Ground-state bootstrap of three planar rotors with nematic coupling

The angles φⱼ have period 2π, and nⱼ = −i ∂/∂φⱼ has no cut-off. H = n₁² + n₂² + n₃² + V, with
  V = 4 cos φ₁ + 4 cos φ₂ + 4 cos φ₃ − 6 cos(2φ₁ − 2φ₃) − 6 cos(2φ₂ − 2φ₃).
Bound the ground energy E₀ on both sides.

Bounds, including derived ones, are rounded outwards (lower ones down, upper ones up). Gaps and growth factors come from the printed numbers.

The ground state is invariant under (φ₁, φ₂, φ₃) → (−φ₁, −φ₂, −φ₃) and (φ₁, φ₂) → (φ₂, φ₁). For an angle θ, write i[H, θ] = 2κm with [θ, m] = i, and V′ = i[m, V]. The stationarity of m sin tθ is the recursion 2κt⟨m cos tθ m⟩ = ⟨V′ sin tθ⟩ − ½κt³⟨cos tθ⟩. For instance, at t = 1:
  θ = 2φ₁ − 2φ₃: κ = 8, m = 0.25n₁ − 0.25n₃, V′ = −sin φ₁ + sin φ₃ + 6 sin(2φ₁ − 2φ₃) + 3 sin(2φ₂ − 2φ₃)
    ⟨m cos θ m⟩ = (6 − ⟨cos(2φ₁ − φ₃)⟩ − ⟨cos(φ₁ − 2φ₃)⟩ − 8⟨cos(2φ₁ − 2φ₃)⟩ + 3⟨cos(2φ₁ − 2φ₂)⟩ + ⟨cos(3φ₁ − 2φ₃)⟩ + ⟨cos(2φ₁ − 3φ₃)⟩ − 6⟨cos(4φ₁ − 4φ₃)⟩ − 3⟨cos(2φ₁ + 2φ₂ − 4φ₃)⟩)/32
  θ = φ₁: κ = 1, m = n₁, V′ = −4 sin φ₁ + 12 sin(2φ₁ − 2φ₃)
    ⟨m cos θ m⟩ = −1 − 0.25⟨cos φ₁⟩ + ⟨cos 2φ₁⟩ + 3⟨cos(φ₁ − 2φ₃)⟩ − 3⟨cos(3φ₁ − 2φ₃)⟩
  θ = φ₃: κ = 1, m = n₃, V′ = −4 sin φ₃ − 12 sin(2φ₁ − 2φ₃) − 12 sin(2φ₂ − 2φ₃)
    ⟨m cos θ m⟩ = −1 − 0.25⟨cos φ₃⟩ + ⟨cos 2φ₃⟩ + 3⟨cos(2φ₁ − φ₃)⟩ + 3⟨cos(2φ₂ − φ₃)⟩ − 3⟨cos(2φ₁ − 3φ₃)⟩ − 3⟨cos(2φ₂ − 3φ₃)⟩

For a real periodic F, H is the local energy ε = (H exp F)/exp F plus a positive form in the operators ∂ⱼ − ∂ⱼF. Take
  F = −1.33 cos φ₁ − 1.33 cos φ₂ − 1.35 cos φ₃ + 0.35 cos(2φ₁ − 2φ₃) + 0.35 cos(2φ₂ − 2φ₃)
  ∂₁F = 1.33 sin φ₁ − 0.7 sin(2φ₁ − 2φ₃)
  ∂₂F = 1.33 sin φ₂ − 0.7 sin(2φ₂ − 2φ₃)
  ∂₃F = 1.35 sin φ₃ + 0.7 sin(2φ₁ − 2φ₃) + 0.7 sin(2φ₂ − 2φ₃)
  ε = −3.66015 + 2.67 cos φ₁ + 2.67 cos φ₂ + 2.65 cos φ₃ + 0.88445 cos 2φ₁ + 0.88445 cos 2φ₂ + 0.91125 cos 2φ₃ + 0.945 cos(2φ₁ − φ₃) + 0.931 cos(φ₁ − 2φ₃) + 0.945 cos(2φ₂ − φ₃) + 0.931 cos(φ₂ − 2φ₃) − 3.2 cos(2φ₁ − 2φ₃) − 0.49 cos(2φ₁ − 2φ₂) − 3.2 cos(2φ₂ − 2φ₃) − 0.931 cos(3φ₁ − 2φ₃) − 0.945 cos(2φ₁ − 3φ₃) − 0.931 cos(3φ₂ − 2φ₃) − 0.945 cos(2φ₂ − 3φ₃) + 0.49 cos(4φ₁ − 4φ₃) + 0.49 cos(2φ₁ + 2φ₂ − 4φ₃) + 0.49 cos(4φ₂ − 4φ₃)
A sum of squares proves ε ≥ −15.3, so E₀ ≥ −15.3.

At level L, an operator O combines products of up to L of V's exponentials, and of up to L − 1 with one nⱼ. Every state has ⟨O†O⟩ ≥ 0, and the ground state is stationary and has ⟨O†[H, O]⟩ ≥ 0 too. The least and greatest ⟨H⟩ that they allow bound E₀, by exactly checked semidefinite duals. The gap is from the lower bound to the best trial energy, relative to the zero-point energy, E₀ − min V ≈ 10.3.

L | operators | lower, from ⟨O†O⟩ alone | lower | upper | gap | seconds
1 | 14 | −15.13 | −14.75 | none | 0.10 | 0.1
2 | 94 | −13.6847 | −13.68349 | −4.51 | 8.0×10⁻⁵ | 12

Trial states give E₀ ≤ −12.83 (a product state) and E₀ ≤ −13.68267 (all |nⱼ| ≤ 13). With constraints left out at level 2:

restriction | lower | distance from the best trial energy grows by
only multiples of one term's angle | −13.710 | ×33
⟨O†[H, O]⟩ ≥ 0 only at level 1, stationarity kept | −13.6841 | ×1.7
no new operator uses φ₁ or φ₂ | −13.751 | ×83

The constraints bound other means too. The last two columns are uncertified.

mean of | certified at level 2, with ⟨H⟩ ≤ the trial energy | an optimum of ⟨O†O⟩ ≥ 0 at level 1 | product state
cos(2φ₁ − 2φ₃) | [0.62443, 0.62529] | 0.65 | 0.55
cos φ₁ | [−0.89304, −0.89233] | −0.88 | −0.92
cos φ₃ | [−0.90758, −0.90667] | −0.90 | −0.94
n₁² | [1.3711, 1.3758] | 1.02 | 1.44

O = −sin φ₁ − sin φ₂ − sin φ₃ has zero mean, ⟨O[H, O]⟩ ≤ 2.477 and ⟨O²⟩ ≥ 0.905, so E₁ − E₀ ≤ 2.738 (diagonalization gives 2.678). The harmonic approximation min V + ½Σω, with min V ≈ −24 and ω ≈ 2.83, 7.48, 12.33, gives −12.68, which is provably too high.